Ground-state bootstrap of a tetrahedron of double wells

On the whole of ℝ⁴, with ħ = 1, H = 0.5p_x² + p_y² + 0.5p_z² + 0.5p_w² + V and
  V = −0.5(x² + y² + z² + w²) + 0.5(x⁴ + y⁴ + z⁴ + w⁴) + 0.5[(x − w)² + (x − y)² + (x − z)² + (y − w)² + (y − z)² + (z − w)²].
Bound the ground energy E₀ on both sides.

Bounds, including derived ones, are rounded outwards (lower ones down, upper ones up). Widths, growth factors and percentages come from the printed numbers, and keep two significant digits.

Expanded, V = 0.5x⁴ + 0.5y⁴ + 0.5z⁴ + 0.5w⁴ + x² − xy − xz − xw + y² − yz − yw + z² − zw + w². The ground state is invariant under (x, y, z, w) → (−x, −y, −z, −w), (z, w) → (w, z) and (x, z) → (z, x). The partial derivatives of V are
  V_x = 2x³ + 2x − y − z − w
  V_y = 2y³ − x + 2y − z − w
  V_z = 2z³ − x − y + 2z − w
  V_w = 2w³ − x − y − z + 2w
Stationarity, ⟨[H, O]⟩ = 0, gives
  O = xp_x: ⟨p_x²⟩ = 2⟨x⁴⟩ + 2⟨x²⟩ − ⟨xy⟩ − ⟨xz⟩ − ⟨xw⟩
  O = yp_y: ⟨p_y²⟩ = ⟨y⁴⟩ − 0.5⟨xy⟩ + ⟨y²⟩ − 0.5⟨yz⟩ − 0.5⟨yw⟩
  O = 2xp_y − yp_x: −2⟨x³y⟩ + 4⟨xy³⟩ − 2⟨x²⟩ + 2⟨xy⟩ − 2⟨xz⟩ − 2⟨xw⟩ + ⟨y²⟩ + ⟨yz⟩ + ⟨yw⟩ = 0
  O = 0.5yp_z − zp_y: −2⟨y³z⟩ + ⟨yz³⟩ − 0.5⟨xy⟩ + ⟨xz⟩ − 0.5⟨y²⟩ − ⟨yz⟩ − 0.5⟨yw⟩ + ⟨z²⟩ + ⟨zw⟩ = 0
  O = 0.5yp_w − wp_y: −2⟨y³w⟩ + ⟨yw³⟩ − 0.5⟨xy⟩ + ⟨xw⟩ − 0.5⟨y²⟩ − 0.5⟨yz⟩ − ⟨yw⟩ + ⟨zw⟩ + ⟨w²⟩ = 0
So E₀ = ⟨ε⟩, with ε = 1.5x⁴ + 1.5y⁴ + 1.5z⁴ + 1.5w⁴ + 2x² − 2xy − 2xz − 2xw + 2y² − 2yz − 2yw + 2z² − 2zw + 2w².

Every state has ⟨O†O⟩ ≥ 0, and the ground state also has ⟨O†[H, O]⟩ ≥ 0, as O cannot lower its energy. For O = ∂_x + W, with a polynomial W, these are ⟨P⟩ ≥ 0 and ⟨N⟩ ≥ 0, where
  P = xV_x + W² − W_x, N = ½V_xx − 2WV_x + 0.5W_x² + W_y² + 0.5W_z² + 0.5W_w², and likewise in the other variables, with their own ⟨p²⟩ from above as the first term of P.

From below:
  O = ∂_x + 1.6x − 0.3y − 0.4z − 0.4w: P₁ = 2x⁴ + 4.56x² − 1.96xy − 2.28xz − 2.28xw + 0.09y² + 0.24yz + 0.24yw + 0.16z² + 0.32zw + 0.16w² − 1.6
  O = ∂_y − 0.3x + 1.2y − 0.3z − 0.3w: P₂ = y⁴ + 0.09x² − 1.22xy + 0.18xz + 0.18xw + 2.44y² − 1.22yz − 1.22yw + 0.09z² + 0.18zw + 0.09w² − 1.2
  O = ∂_z − 0.4x − 0.3y + 1.6z − 0.4w: P₃ = 2z⁴ + 0.16x² + 0.24xy − 2.28xz + 0.32xw + 0.09y² − 1.96yz + 0.24yw + 4.56z² − 2.28zw + 0.16w² − 1.6
  O = ∂_w − 0.4x − 0.3y − 0.4z + 1.6w: P₄ = 2w⁴ + 0.16x² + 0.24xy + 0.32xz − 2.28xw + 0.09y² + 0.24yz − 1.96yw + 0.16z² − 2.28zw + 4.56w² − 1.6
  ε − 0.5P₁ − P₂ − 0.5P₃ − 0.5P₄ = 0.5x⁴ + 0.5y⁴ + 0.5z⁴ + 0.5w⁴ − 0.53x² − 0.04xy − 0.06xz − 0.06xw − 0.575y² − 0.04yz − 0.04yw − 0.53z² − 0.06zw − 0.53w² + 3.6
This is 2.82 plus a sum of squares, whose exact Gram matrix has size 11.
Hence E₀ ≥ 2.82.

From above:
  O = ∂_x + 2.5x − 0.1y − 0.02z − 0.02w: N₅ = −10x⁴ + 0.4x³y + 0.08x³z + 0.08x³w − 7x² + 5.4xy + 5.08xz + 5.08xw − 0.2y² − 0.24yz − 0.24yw − 0.04z² − 0.08zw − 0.04w² + 4.1354
  O = ∂_y − 0.1x + 1.9y − 0.1z − 0.1w: N₆ = 0.4xy³ − 7.6y⁴ + 0.4y³z + 0.4y³w − 0.2x² + 4.2xy − 0.4xz − 0.4xw − 4.6y² + 4.2yz + 4.2yw − 0.2z² − 0.4zw − 0.2w² + 4.625
  O = ∂_z − 0.02x − 0.1y + 2.5z − 0.02w: N₇ = 0.08xz³ + 0.4yz³ − 10z⁴ + 0.08z³w − 0.04x² − 0.24xy + 5.08xz − 0.08xw − 0.2y² + 5.4yz − 0.24yw − 7z² + 5.08zw − 0.04w² + 4.1354
  O = ∂_w − 0.02x − 0.1y − 0.02z + 2.5w: N₈ = 0.08xw³ + 0.4yw³ + 0.08zw³ − 10w⁴ − 0.04x² − 0.24xy − 0.08xz + 5.08xw − 0.2y² − 0.24yz + 5.4yw − 0.04z² + 5.08zw − 7w² + 4.1354
  −ε − 0.19N₅ − 0.27N₆ − 0.19N₇ − 0.19N₈ = 0.4x⁴ − 0.076x³y − 0.0152x³z − 0.0152x³w − 0.108xy³ − 0.0152xz³ − 0.0152xw³ + 0.552y⁴ − 0.108y³z − 0.108y³w − 0.076yz³ − 0.076yw³ + 0.4z⁴ − 0.0152z³w − 0.0152zw³ + 0.4w⁴ − 0.6008x² − 0.0688xy + 0.1928xz + 0.1928xw − 0.644y² − 0.0688yz − 0.0688yw − 0.6008z² + 0.1928zw − 0.6008w² − 3.605928
This is −4.8 plus a sum of squares, whose exact Gram matrix has size 11.
Hence E₀ ≤ 4.8.

Give weight 1 to x, y, z and w and weight 2 to each momentum. Both conditions, for all O up to a total weight, and stationarity, for products of two such O, form a semidefinite program in the moments. Its least and greatest ⟨H⟩ bound E₀, and its duals are checked exactly. The width between the bounds is relative to the zero-point energy, E₀ − min V ≈ 4.07.

constraints | free moments | lower | upper | width | seconds
⟨V⟩ with position moments only | 15 | −0.5001 | none | — | 0.04
weight 2, without ⟨O†[H, O]⟩ ≥ 0 | 14 | 2.93 | none | — | 0.06
weight 2 (19 operators) | 14 | 2.93 | 4.46 | 0.38 | 0.08
weight 3 (55 operators) | 42 | 3.5661 | 3.623 | 0.014 | 0.5
weight 4 (140 operators) | 101 | 3.570319 | 3.57089 | 1.4×10⁻⁴ | 7

Trial states give E₀ ≤ 3.76 (Hartree product) and E₀ ≤ 3.570350 (15 oscillator states a variable). The bootstrap's upper bound passes the first at weight 3.

With constraints left out at weight 3, each bound's distance from the opposite end of the best interval, [3.570319, 3.570350], grows by the factor in brackets:

restriction | lower | upper
momenta appear in no product | 3.559 (×2.7) | 4.13 (×11)
no O above weight 2 mixes three variables | 3.5659 (×1.0) | 3.624 (×1.0)
⟨O†O⟩ only without momenta | 1.89 (×400) | 4.15 (×11)
⟨O†[H, O]⟩ ≥ 0 only to weight 2, stationarity kept | 2.93 (×150) | 4.46 (×17)
⟨O†O⟩ only to weight 2 | 2.94 (×150) | 4.46 (×17)

The same constraints bound other means. The further columns are uncertified.

mean of | certified at weight 3 | a loose optimum at weight 2, without ⟨O†[H, O]⟩ ≥ 0 | Hartree product state
x² | [0.304, 0.330] | 0.5441 | 0.27
y² | [0.386, 0.412] | 0.64 | 0.35
xy | [0.076, 0.101] | 0.30 | 0 within 10⁻⁴
zw | [0.076, 0.101] | 0.30 | 0 within 10⁻⁴
x⁴ | [0.271, 0.297] | 0.2960 | 0.20
p_x² | [0.925, 0.949] | 0.79 | 0.94

The loose optimum has ⟨x⁴⟩/⟨x²⟩² = 1.00, as if |x| took a single value, while the true ratio is in [2.48, 3.22]. O = x + 0.39y + 0.92z + 0.92w − 0.07x³ − 0.05x²y has zero mean, ⟨O[H, O]⟩ ≤ 1.4239 and ⟨O²⟩ ≥ 1.3873, so E₁ − E₀ ≤ 1.027 (diagonalization gives 0.936). A Gaussian with variances 0.26, 0.35, 0.26 and 0.26 gives E₀ ≤ 3.775, above the best upper bound by 5.0% of the zero-point energy.